Ising model on the checkerboard lattice, with J₁, J₂, J₄ and Y

The infinite checkerboard lattice consists of the integer points (x, y) with x + y odd, with metric R² = x² + y². Only symmetries that also keep the grid of points with x and y both even count. Each site has a spin σ = ±1, and H = Σ J σᵢσⱼ + Σ Y σᵢσⱼσₖσₗ, counting each pair once, with couplings labelled by symmetry class. Y acts on every image of the 4-site cluster (−1,0), (1,0), (0,1), (1,2) (4 per site).

class | R² | example | pairs per site
1 | 2 | (1,0) to (0,1) | 2
2 | 4 | (−1,0) to (1,0) | 1
4 | 10 | (3,0) to (0,1) | 4

Bound the ground-state energy per site, E₀, for (J₁, J₂, J₄, Y) = (−3, 2, 1, 1), (2, −1, 1, −1), (3, 2, −1, −1), (4, −1, −2, 1) and (5, 1, −4, 2).

With spatial averages C = ⟨σᵢσⱼ⟩ and U = ⟨σᵢσⱼσₖσₗ⟩, the energy per site is E = 2J₁C₁ + J₂C₂ + 4J₄C₄ + 4YU. An inequality that holds in every state of a small cluster can be averaged over all the cluster's symmetry images. That makes it a linear constraint on these moments in any configuration, periodic or not. Below, a, b, c, … are the values on a cluster's sites, in order, and brackets give the classes of their pairs. Each step adds a constraint that the last optimum violates, and minimizes E again. The steps were picked from a wider search, with the final certificate known.

For (−3, 2, 1, 1), E = −6C₁ + 2C₂ + 4C₄ + 4U. Term by term, E ≥ −16 at the moments (C₁, C₂, C₄, U) = (1, −1, −1, −1).
On the right triangle a (−1,0), b (1,0), c (0,1) [ac, bc in class 1; ab in 2], ⟨(a+b−c)²⟩ = 3 − 4C₁ + 2C₂ ≥ 1, as the sum is odd, so L₁ = 1 − 2C₁ + C₂ ≥ 0. It was −2 at the last optimum; now linear programming gives E ≥ −12 at (1, 1, −1, −1).
On the triangle a (1,0), b (3,0), c (0,1) [ac in 1; ab in 2; bc in 4], (b+c−a)² ≥ 1 gives L₂ = 1 − C₁ − C₂ + C₄ ≥ 0. It was −2; now E ≥ −32/3 at (1/3, −1/3, −1, −1).
On (0,−1), (3,0), (0,1) [ac in 2; ab, bc in 4], (a+b+c)² ≥ 1 gives L₃ = 1 + C₂ + 2C₄ ≥ 0. It was −4/3; now E ≥ −9 at (1/2, 0, −1/2, −1).
On a (−1,0), b (1,0), c (0,1), d (1,2), add these lines, whose means follow the arrows:
  −cd → −C₁
  −ab → −C₂
  abcd → U
Over 2⁴ states the least sum is −1, so L₄ = 1 − C₁ − C₂ + U ≥ 0. It was −1/2; now E ≥ −8 at (1/3, −1/3, −1/3, −1).
On the centred square a (0,−1), b (2,−1), c (1,0), d (0,1), e (2,1), add:
  ad + be → 2C₂
  abcd + abce + acde + bcde → 4U
Over 2⁵ states the least sum is −2, so L₅ = 1 + C₂ + 2U ≥ 0. It was −4/3; now E ≥ −7 at (1/2, 0, −1/2, −1/2).
The certificate is E + 7 = (7/4)L₁ + (5/2)L₂ + (3/4)L₃ + 2L₅, in which no term is negative. From above, a search of periodic cells suggests σ = −1 only where x − y ≡ 1, 3 mod 8 (8-site cell). Per cell 4 of 16, 4 of 8 and 24 of 32 pairs are antiparallel, which matches the optimum, so E₀ = −7.
Relative to the ordering energy (a uniformly random configuration’s energy minus this one’s), 7, the gap went 129%, 71%, 52%, 29%, 14%, 0, and dropping one constraint reopens it to 33% (L₁), 14% (L₃) or 14% (L₅). Dropping just L₂ costs nothing. For general couplings the multipliers are (J₂ − 3J₁ − 2J₄ − 2Y)/4 on L₁, (2J₄ + 2Y − J₁ − J₂)/2 on L₂, (J₁ + J₂ + 6J₄ − 2Y)/4 on L₃ and 2Y on L₅. Varying J₂ alone, the proof holds for −1 ≤ J₂ ≤ 7.

For (2, −1, 1, −1), E = 4C₁ − C₂ + 4C₄ − 4U. With L₁ to L₅, E ≥ −13 at (−1, 1, −1, 1).
On the sites of L₄, add:
  cd → C₁
  −ab → −C₂
  −abcd → −U
Over 2⁴ states the least sum is −1, so L₆ = 1 + C₁ − C₂ − U ≥ 0. It was −2; now E ≥ −7 at (−1, −1, 0, 1).
On the sites of L₁, (a+b+c)² ≥ 1 gives L₇ = 1 + 2C₁ + C₂ ≥ 0. It was −2; now E ≥ −19/3 at (−1/3, −1/3, −1/3, 1).
On the sites of L₅, add:
  ad + be → 2C₂
  −(abcd + abce + acde + bcde) → −4U
Over 2⁵ states the least sum is −2, so L₈ = 1 + C₂ − 2U ≥ 0. It was −4/3; now E ≥ −6 at (−1/2, 0, −1/2, 1/2).
On a (0,−1), b (1,0), c (3,0), d (0,1), e (2,1), add:
  ab + bd + ce → 3C₁
  ad + bc → 2C₂
  ac + cd → 2C₄
  −abde → −U
Over 2⁵ states the least sum is −2, so L₉ = 2 + 3C₁ + 2C₂ + 2C₄ − U ≥ 0. It was −1; now E ≥ −29/5 at (−1/5, 1/5, −3/5, 3/5).
The certificate is E + 29/5 = (9/5)L₃ + (17/5)L₆ + (1/5)L₈ + (1/5)L₉. Take σ = −1 only where 2x − y ≡ 0, 1, 3, 7, 9 mod 10 (10-site √5×√5 cell). Per cell 12 of 20, 4 of 10 and 32 of 40 pairs are antiparallel, which matches the optimum, so E₀ = −29/5.
Relative to the ordering energy, 29/5, the gap went 124%, 21%, 9.2%, 3.4%, 0, and dropping one constraint reopens it to 11% (L₃), 69% (L₆), 3.4% (L₈) or 3.4% (L₉). As U = 3/5 − (1/10)L₃ − (3/10)L₆ − (2/5)L₈ + (1/10)L₉, any configuration within ε of E₀ has 3/5 − 2ε ≤ U ≤ 3/5 + (1/2)ε.

For (3, 2, −1, −1), E = 6C₁ + 2C₂ − 4C₄ − 4U. With L₁ to L₉, E ≥ −9 at (−1/2, 0, 1, 1/2).
On the sites of L₃, (a−b+c)² ≥ 1 gives L₁₀ = 1 + C₂ − 2C₄ ≥ 0. It was −1; now E ≥ −7 at (−1/2, 0, 1/2, 1/2).
The certificate is E + 7 = (5/2)L₆ + (7/4)L₇ + (3/4)L₈ + 2L₁₀. Take σ = −1 only where 3x + y ≡ 1, 3 mod 8 (8-site cell). Per cell 12 of 16, 4 of 8 and 8 of 32 pairs are antiparallel, which matches the optimum, so E₀ = −7.
Relative to the ordering energy, 7, the gap went 29%, 0, and dropping one constraint reopens it to 71% (L₆), 14% (L₇), 14% (L₈) or 29% (L₁₀). The simpler choice of σ = −1 only where y ≡ 0 mod 3 (6-site cell) has moments (−1/3, 1/3, 1/3, −1/3), so the certificate's nonzero terms are L₆ = 2/3, L₇ = 2/3, L₈ = 2 and L₁₀ = 2/3, and it lies (5/2)·(2/3) + (7/4)·(2/3) + (3/4)·2 + 2·(2/3) = 17/3 above the lower bound.

For (4, −1, −2, 1), E = 8C₁ − C₂ − 8C₄ + 4U. With L₁ to L₁₀, E ≥ −21 at (−1, 1, 1, −1).
On the sites of L₂, (a−b+c)² ≥ 1 gives L₁₁ = 1 + C₁ − C₂ − C₄ ≥ 0. It was −2; now E ≥ −10 at (−1/2, 0, 1/2, −1/2).
On the sites of L₉, add:
  ab + bd + ce → 3C₁
  ad − bc → 0, in class 2
  −(ac + cd) → −2C₄
  abde → U
Over 2⁵ states the least sum is −2, so L₁₂ = 2 + 3C₁ − 2C₄ + U ≥ 0. It was −1; now E ≥ −25/3 at (0, 1/3, 2/3, −2/3).
On a (0,−1), b (2,−1), c (−1,0), d (1,0), e (0,1), f (2,1), add:
  ac + bd + ce + df → 4C₁
  2bf − 2cd → 0, in class 2
  −2(bc + cf) → −4C₄
  abde + abdf + adef + bdef → 4U
Over 2⁶ states the least sum is −4, so L₁₃ = 1 + C₁ − C₄ + U ≥ 0. It was −1/3; now E ≥ −37/5 at (−1/5, 1/5, 3/5, −1/5).
On a (0,−1), b (2,−1), c (−1,0), d (1,0), e (0,1), f (2,1), g (1,2), add:
  2(ac + bd + df) + ce + eg → 8C₁
  3bf − 3cd → 0, in class 2
  −2(ag + bg) − 4(bc + cf) → −12C₄
  ab − dg → 0, in a further class 2′, with R² = 4
  cg − af → 0, in a further class 3, with R² = 8
  2abdf + abde + adef + bdef − cdeg → 4U
Over 2⁷ states the least sum is −8, so L₁₄ = 2 + 2C₁ − 3C₄ + U ≥ 0. It was −2/5; now E ≥ −7 at (−1/3, 1/3, 1/3, −1/3).
The certificate is E + 7 = L₁₁ + L₁₂ + 2L₁₃ + L₁₄. Take σ = −1 only where y ≡ 0 mod 3 (6-site cell). Per cell 8 of 12, 2 of 6 and 8 of 24 pairs are antiparallel, which matches the optimum, so E₀ = −7.
Relative to the ordering energy, 7, the gap went 200%, 43%, 19%, 5.7%, 0, and dropping one constraint reopens it to 9.5% (L₁₁), 5.7% (L₁₂), 7.1% (L₁₃) or 5.7% (L₁₄). For general couplings the multipliers are −J₂ on L₁₁, (4J₁ + J₂ + 4J₄ − 4Y)/3 on L₁₂, (4J₄ + 20Y − 2J₁ − 2J₂)/3 on L₁₃ and (J₂ − 2J₁ − 8J₄ − 4Y)/3 on L₁₄. Varying J₂ alone, the proof holds for −4 ≤ J₂ ≤ 0. Below −4 the structure is beaten by σ = −1 only where x ≡ 0 mod 2 (2-site cell), with moments (−1, 1, −1, −1).

For (5, 1, −4, 2), E = 10C₁ + C₂ − 16C₄ + 8U. With L₁ to L₁₄, E ≥ −61/5 at (1/5, 1/5, 3/5, −3/5).
The certificate is E + 61/5 = (2/5)L₄ + (7/5)L₁₀ + (24/5)L₁₃ + (14/5)L₁₄. Take σ = +1 only where 2x − y ≡ 0 mod 5 (10-site √5×√5 cell). Per cell 8 of 20, 4 of 10 and 8 of 40 pairs are antiparallel, which matches the optimum, so E₀ = −61/5.
Relative to the ordering energy, 61/5, dropping one constraint reopens the gap to 6.6% (L₄), 1.1% (L₁₀) or 6.6% (L₁₄). Dropping just L₁₃ costs nothing. As U = −3/5 + (1/5)L₄ + (1/5)L₁₀ + (7/5)L₁₃ − (3/5)L₁₄, any configuration within ε of E₀ has −3/5 − (3/14)ε ≤ U ≤ −3/5 + (1/2)ε.

The searches whose results were kept took 1 s.